Delsarte–Yudin bounds for 200 particles on the sphere S²³ with the Yukawa repulsion exp(−1.2r)/r

N = 200 classical particles lie on the unit sphere in ℝ²⁴, and r is the chord between two. The energy E sums exp(−1.2r)/r over all 19900 pairs, and E₀ is its minimum.

Bounds are rounded outwards (lower ones down, upper ones up). Gaps come from the printed bounds.

Write exp(−1.2r)/r as f(t), with t = x·y = 1 − r²/2. The zonal polynomials of S²³ are P₁ = t, P₂ = (24t² − 1)/23, P₃ = (26t³ − 3t)/23, P₄ = (728t⁴ − 156t² + 3)/575, … By the addition theorem, each structure factor S_k = 1 + (1/100) Σ_pairs P_k(t) is a sum of squares. For h = Σ c_k P_k,
E = 20000 c₀ − 100 h(1) + Σ_pairs (f − h) + 100 Σ_(k≥1) c_k S_k,
so E₀ ≥ 20000 c₀ − 100 h(1) if h ≤ f and c₁, c₂, … ≥ 0.

Where should h touch f? The uniform moments are ⟨t^j⟩ = 0, 1/24, 0, 1/208, … If S₁ to S_m vanished, a particle's 199 partners would have Σ t^j = 200⟨t^j⟩ − 1 = −1, 22/3, −1, −1/26, … up to j = m. Rule m, the Gauss or Radau quadrature for these sums, puts w partners at each root t of a polynomial. As f's derivatives are nonnegative, its Hermite interpolant there is an h ≤ f. Each has c_k ≥ 0, and proves E₀ ≥ 100 Σ w f. The last column is the rule's own 1 + Σ w P_(m+1)(t), which no real configuration can make negative. All entries are calculated from the unrounded t and w.
m | polynomial | t (w) | f(t) | lower bound | S_(m+1)
1 | 199t + 1 | −0.005 (199) | 0.1287 | 2560 | −7.6
2 | (t + 1)(594t − 19) | −1 (7.14), 0.032 (191.86) | 0.04536, 0.1353 | 2628.9 | −6.9
3 | 525t² + 69t − 19 | −0.267 (69.5), 0.136 (129.5) | 0.09300, 0.1570 | 2679.38 | 0.55
At m = 4 the rule needs w = −0.69 at t = −1. Rule 3 has S₅ = 1.3, S₆ = 1.1, S₇ = 0.90, S₈ = 0.97, S₉ = 1.0, and nothing negative up to k = 16, so by duality those degrees add nothing.

For an explicit h of degree 3, round the nodes to −0.25, −0.25, 0.15, 0.15 (doubled where h is tangent). Calculated unrounded and shown to 6 decimals, f's divided differences are
order 0: 0.094845, 0.094845, 0.160426, 0.160426
order 1: 0.10992, 0.163953, 0.242018
order 2: 0.135081, 0.195162
order 3: 0.150204
h = 0.094845 + 0.10992(t + 0.25) + 0.135081(t + 0.25)² + 0.150204(t + 0.25)²(t − 0.15)
= 0.129359 + 0.175583t + 0.187652t² + 0.150204t³
= 0.137178 + 0.192914 P₁ + 0.179833 P₂ + 0.132873 P₃.
Here f − h = (t + 0.25)²(t − 0.15)² f⁽⁴⁾(ξ)/24 ≥ 0, h(1) = 0.642798 and E₀ ≥ 2679.2.

The best of 24 numerical descents has, numerically, 200 inequivalent sites, with t from −0.471 to 0.279. Its verified energy gives 2679.38 ≤ E₀ ≤ 2681.52. Random positions average 2743.78, so the correlation energy (the amount that the upper bound saves) is 62.26. Relative to the correlation energy, the gap is 195% at degree 1, 85% at 2 and 3.4% at 3.

Of the remaining gap of 2.14, Σ (f − h) supplies 94.0% (all shares are uncertified, and from unrounded values). Here the trial's pairs are assigned to the relaxed optimum's nearest shell in t:
r | partners, relaxed | partners, trial | share of gap
1.315 | 130 | 131.53 | 58.1%
1.592 | 69.5 | 67.47 | 35.9%
The S_k supply 6.0%. Forbidding P_k at degree 3 adds the last column to the relative gap. A 0 means zero within the solvers' tolerance.
k | c_k | relaxed S_k | trial S_k | share of gap | loss
1 | 0.192 | 0 | 7.7×10⁻⁹ | under 0.1% | 1600%
2 | 0.178 | 0 | 0.00020 | 0.2% | 190%
3 | 0.126 | 0 | 0.0099 | 5.8% | 81%

No slack term can exceed the gap, so a ground state has every r ≥ 0.26 (by interval bounds on the last f − h; the trial's least is 1.201) and S₁ ≤ 2.14/(100c₁) ≤ 0.12, or |Σx| ≤ 4.9.